Temple and Lehmann bounds for a Song–Lin-type potential for charmonium in the d wave

In the continuum in three dimensions, H = −0.625∇² + V(r), in GeV and GeV⁻¹, for two quarks of mass 1.6, with V(r) = −0.9/√r + 0.5√r. Bound the lowest level E with ℓ = 2, using N-term polynomials in r times r³ e^(−0.8r) or in r² times r³ e^(−0.08r²) as reduced radial functions. Errors are relative to the kinetic energy.

Bounds are rounded outwards (lower ones down, upper ones up), and Temple's parameter ρ is rounded down. Errors and the gap come from the printed numbers.

Temple's bound, E ≥ ⟨H⟩ − σ²/(ρ − ⟨H⟩) with σ² = ⟨H²⟩ − ⟨H⟩², follows from (H − E)(H − ρ) ≥ 0. It needs a ρ above ⟨H⟩ and no higher than the rest of this sector's spectrum. Interval arithmetic shows V + 3.75/r² ≥ 1.5715 + 0.048418125/sinh²(0.14r) − 1.273927725 sech²(0.14r). That Pöschl–Teller potential, a constant plus 0.625[α²s(s − 1)/sinh²(αr) − α²b(b + 1) sech²(αr)] with α = 0.14, s = 2.55 and b = 9.71, adds 0.625[−α²(b − s − 2n)²] to that constant for n nodes. It therefore has its second level at 1.5715 + 0.625[−(0.14·5.16)²] ≈ 1.2453, so take ρ = 1.24. For reference, node counting gives 0.95845456 < E < 0.95845457, with a kinetic energy near 0.370. The tables give the N-term Ritz upper bound, that state's variance and Temple bound, and Lehmann's lower bound. Brackets give errors from the middle of the node count's interval.

For u = r³ e^(−0.8r), Hu/u = 3/r − 0.9/√r − 0.4 + 0.5√r. ⟨1/r⟩ = 4/15 ≈ 0.266667, ⟨1/√r⟩ = 231√10 √π/2560 ≈ 0.505763 and ⟨√r⟩ = 3003√10 √π/8192 ≈ 2.05466, so ⟨H⟩ ≈ 0.9721443. The square is 9/r² − 5.4/r^(3/2) − 1.59/r + 3.72/√r − 0.74 − 0.4√r + 0.25r, so ⟨H²⟩ ≈ 0.7680000 − 0.7945075 − 0.4240000 + 1.8814379 − 0.7400000 − 0.8218647 + 1.0937500 ≈ 0.9628157 and σ² ≈ 0.017751. Temple subtracts 0.017751/0.26786 ≈ 0.06627.
With u normalized and ru added, the matrices of 1, H and H² are S ≈ [[1, 4.375], [4.375, 21.875]], H ≈ [[0.972144, 4.21642], [4.21642, 21.9148]] and G ≈ [[0.962816, 4.06139], [4.06139, 22.2264]]. From the unrounded entries, Ritz's equation is λ² − 2.29919λ + 1.28958 ≈ 0. Lehmann's bound, the best Temple bound in the span, is the root below ρ of det(G − ρH − λ(H − ρS)), here λ² − 3.55127λ + 2.47635 ≈ 0.
N | Ritz | its σ² | its Temple bound | Lehmann
1 | 0.9722 (3.7%) | 0.0178 | 0.905 (14%) | 0.905 (14%)
2 | 0.9708 (3.3%) | 0.0126 | 0.923 (9.6%) | 0.9531 (1.4%)
3 | 0.95949 (0.28%) | 0.000756 | 0.9567 (0.47%) | 0.95767 (0.21%)
4 | 0.95870 (0.066%) | 0.000778 | 0.9559 (0.69%) | 0.95768 (0.21%)
6 | 0.958465 (0.0028%) | 0.00001352 | 0.958416 (0.010%) | 0.958426 (0.0077%)
8 | 0.9584558 (0.00033%) | 5.59×10⁻⁶ | 0.958435 (0.0053%) | 0.9584465 (0.0022%)
At N = 8 (0.1 s), the Ritz state's innermost 1% of probability carries 75% of σ², and its outermost 1% carries 10%. The node count's ρ = 1.256 would take Lehmann's bound to 0.9584535 (0.00029%).

For u = r³ e^(−0.08r²), Hu/u = −0.9/√r + 0.7 + 0.5√r − 0.016r². ⟨1/√r⟩ ≈ 0.48514036, ⟨√r⟩ ≈ 2.1043094 and ⟨r²⟩ = 175/8 = 21.875, so ⟨H⟩ ≈ 0.9655284. The square is 0.81/r − 1.26/√r − 0.41 + 0.7√r + 0.25r + 0.0288r^(3/2) − 0.0224r² − 0.016r^(5/2) + 0.000256r⁴, so ⟨H²⟩ ≈ 0.194984 − 0.611277 − 0.410000 + 1.473017 + 1.128379 + 0.283807 − 0.490000 − 0.789116 + 0.157500 ≈ 0.937294 and σ² ≈ 0.005049. Temple subtracts 0.005049/0.2745 ≈ 0.01839.
Adding r²u gives S ≈ [[1, 21.875], [21.875, 615.234]], H ≈ [[0.965528, 21.2597], [21.2597, 643.481]] and G ≈ [[0.937294, 20.804], [20.804, 688.349]]. From the unrounded entries, Ritz's equation is λ² − 2.24839λ + 1.23850 ≈ 0. Lehmann's is λ² − 2.50915λ + 1.47945 ≈ 0.
N | Ritz | its σ² | its Temple bound | Lehmann
1 | 0.9656 (1.9%) | 0.00505 | 0.947 (3.1%) | 0.947 (3.1%)
2 | 0.9651 (1.8%) | 0.00499 | 0.946 (3.4%) | 0.947 (3.1%)
3 | 0.95963 (0.32%) | 0.00167 | 0.9536 (1.3%) | 0.9554 (0.83%)
4 | 0.95920 (0.20%) | 0.00122 | 0.9548 (0.99%) | 0.9555 (0.80%)
6 | 0.95863 (0.047%) | 0.000434 | 0.9570 (0.39%) | 0.9572 (0.34%)
8 | 0.958510 (0.015%) | 0.000195 | 0.95781 (0.17%) | 0.95787 (0.16%)
At N = 8 (0.1 s), the Ritz state's innermost 1% of probability carries 59% of σ², and its outermost 1% carries 7%.

With ρ = 1.24, the tables give at best 0.9584465 ≤ E ≤ 0.9584558, a gap of 0.0025%.